Rotating before bounding: seven Pauli strings on five qubits

Each site has a spin ½ with Pauli matrices X, Y, Z, and a string is a product of these. Enclose the lowest eigenvalue E₀ of
  (a) H = −Y₂ + 3Y₁Z₄ + 2Y₂X₄ − 2Y₂Z₄ − 4Z₁Z₂X₄ + 4Z₁X₃Z₄ + Y₂X₄X₅
  (b) H = 3Y₂ + Y₁Z₄ + 3Y₂X₄ − 2Y₂Z₄ + 4Z₁Z₂X₄ − 2Z₁X₃Z₄ + 3Y₂X₄X₅

Bounds, including intermediate ones, are rounded outwards (lower ones down, upper ones up). Percentages come from the rounded numbers as printed.

(a) A sum Σ aP of mutually anticommuting strings squares to Σ a², so it is at least −√(Σ a²). Splitting the terms into such groups,
  −Y₂ − 4Z₁Z₂X₄ ≥ −√(1 + 16) = −√17
  2Y₂X₄ + 3Y₁Z₄ + 4Z₁X₃Z₄ ≥ −√(4 + 9 + 16) = −√29
  −2Y₂Z₄ + Y₂X₄X₅ ≥ −√(4 + 1) = −√5
and E₀ ≥ −√5 − √17 − √29 ≥ −11.7444.

A unitary U = exp(iθG/2) keeps the spectrum but changes this bound, so G and θ can be chosen to improve it. A string P that anticommutes with G becomes U†PU = cP + i·sPG, where c = cos θ and s = sin θ. G = X₁X₃ with c = 0.6, s = −0.8 sends
  3Y₁Z₄ → 1.8Y₁Z₄ − 2.4Z₁X₃Z₄, −4Z₁Z₂X₄ → −2.4Z₁Z₂X₄ − 3.2Y₁Z₂X₃X₄, 4Z₁X₃Z₄ → 2.4Z₁X₃Z₄ + 3.2Y₁Z₄
and gives H′ = −Y₂ + 5Y₁Z₄ + 2Y₂X₄ − 2Y₂Z₄ − 2.4Z₁Z₂X₄ − 3.2Y₁Z₂X₃X₄ + Y₂X₄X₅.

Grouping again,
  −Y₂ − 2.4Z₁Z₂X₄ ≥ −2.6
  2Y₂X₄ − 3.2Y₁Z₂X₃X₄ + 5Y₁Z₄ ≥ −6.265
  −2Y₂Z₄ + Y₂X₄X₅ ≥ −2.237
so E₀ ≥ −11.102.

For an upper bound, use the original H and take these blocks side by side (unnormalized, with Z = 1 on ↑):
  4|↑↑↑⟩ + 4|↑↑↓⟩ + 3i|↑↓↑⟩ − 5i|↑↓↓⟩ − 6i|↓↑↑⟩ + 4i|↓↑↓⟩ + 7|↓↓↑⟩ + 2|↓↓↓⟩ on sites 1, 2 and 4, with ⟨Y₂⟩ = 52/171, ⟨Y₁Z₄⟩ = −142/171, ⟨Z₁Z₄⟩ = −9/19, ⟨Y₂X₄⟩ = −16/57, ⟨Y₂Z₄⟩ = 164/171, ⟨Z₁Z₂X₄⟩ = 46/57
  |↑⟩ + |↓⟩ on site 3, with ⟨X₃⟩ = 1
  |↑⟩ + |↓⟩ on site 5, with ⟨X₅⟩ = 1
A term's mean is the product of its parts' means in the blocks. This gives ⟨H⟩ = −52/171 + 3·(−142/171) + 2·(−16/57) − 2·(164/171) − 4·(46/57) + 4·(−9/19) − 16/57 = −1826/171 ≤ −10.6783.

Hence −11.102 ≤ E₀ ≤ −10.6783, a gap of 4.0% of the trial energy's depth below the spectrum's mean (at 0). Numerically (uncertified) E₀ ≈ −10.6977, so the lower bound has 95% of the slack.

(b) Grouping the terms,
  3Y₂ + 4Z₁Z₂X₄ ≥ −√(9 + 16) = −5
  3Y₂X₄ + Y₁Z₄ − 2Z₁X₃Z₄ ≥ −√(9 + 1 + 4) = −√14
  −2Y₂Z₄ + 3Y₂X₄X₅ ≥ −√(4 + 9) = −√13
and E₀ ≥ −5 − √13 − √14 ≥ −12.3473.

G = Z₁X₂X₄ with c = 0.6, s = −0.8 sends
  3Y₂ → 1.8Y₂ − 2.4Z₁Z₂X₄, 3Y₂X₄ → 1.8Y₂X₄ − 2.4Z₁Z₂, 4Z₁Z₂X₄ → 2.4Z₁Z₂X₄ + 3.2Y₂, −2Z₁X₃Z₄ → −1.2Z₁X₃Z₄ − 1.6X₂X₃Y₄, 3Y₂X₄X₅ → 1.8Y₂X₄X₅ − 2.4Z₁Z₂X₅
and gives H′ = 5Y₂ + Y₁Z₄ + 1.8Y₂X₄ − 2.4Z₁Z₂ − 2Y₂Z₄ − 1.2Z₁X₃Z₄ − 1.6X₂X₃Y₄ + 1.8Y₂X₄X₅ − 2.4Z₁Z₂X₅.

Grouping again,
  −2.4Z₁Z₂ + 5Y₂ − 1.6X₂X₃Y₄ ≥ −5.773
  1.8Y₂X₄ + Y₁Z₄ − 1.2Z₁X₃Z₄ ≥ −2.384
  −2Y₂Z₄ − 2.4Z₁Z₂X₅ + 1.8Y₂X₄X₅ ≥ −3.606
so E₀ ≥ −11.763.

For an upper bound, use the original H and take these blocks side by side:
  −i|↑↑↓⟩ − |↑↓↑⟩ − |↑↓↓⟩ + 3|↓↑↑⟩ + 4|↓↑↓⟩ − i|↓↓↑⟩ − 4i|↓↓↓⟩ on sites 1, 2 and 4, with ⟨Y₂⟩ = −8/9, ⟨Y₁Z₄⟩ = −14/45, ⟨Z₁Z₄⟩ = 7/15, ⟨Y₂X₄⟩ = −34/45, ⟨Y₂Z₄⟩ = 28/45, ⟨Z₁Z₂X₄⟩ = −2/5
  |↑⟩ + |↓⟩ on site 3, with ⟨X₃⟩ = 1
  |↑⟩ + |↓⟩ on site 5, with ⟨X₅⟩ = 1
This gives ⟨H⟩ = 3·(−8/9) − 14/45 + 3·(−34/45) − 2·(28/45) + 4·(−2/5) − 2·(7/15) + 3·(−34/45) = −508/45 ≤ −11.2888.

Hence −11.763 ≤ E₀ ≤ −11.2888, a gap of 4.2% of the trial energy's depth below the spectrum's mean (at 0). Numerically E₀ ≈ −11.3204, so the lower bound has 93% of the slack.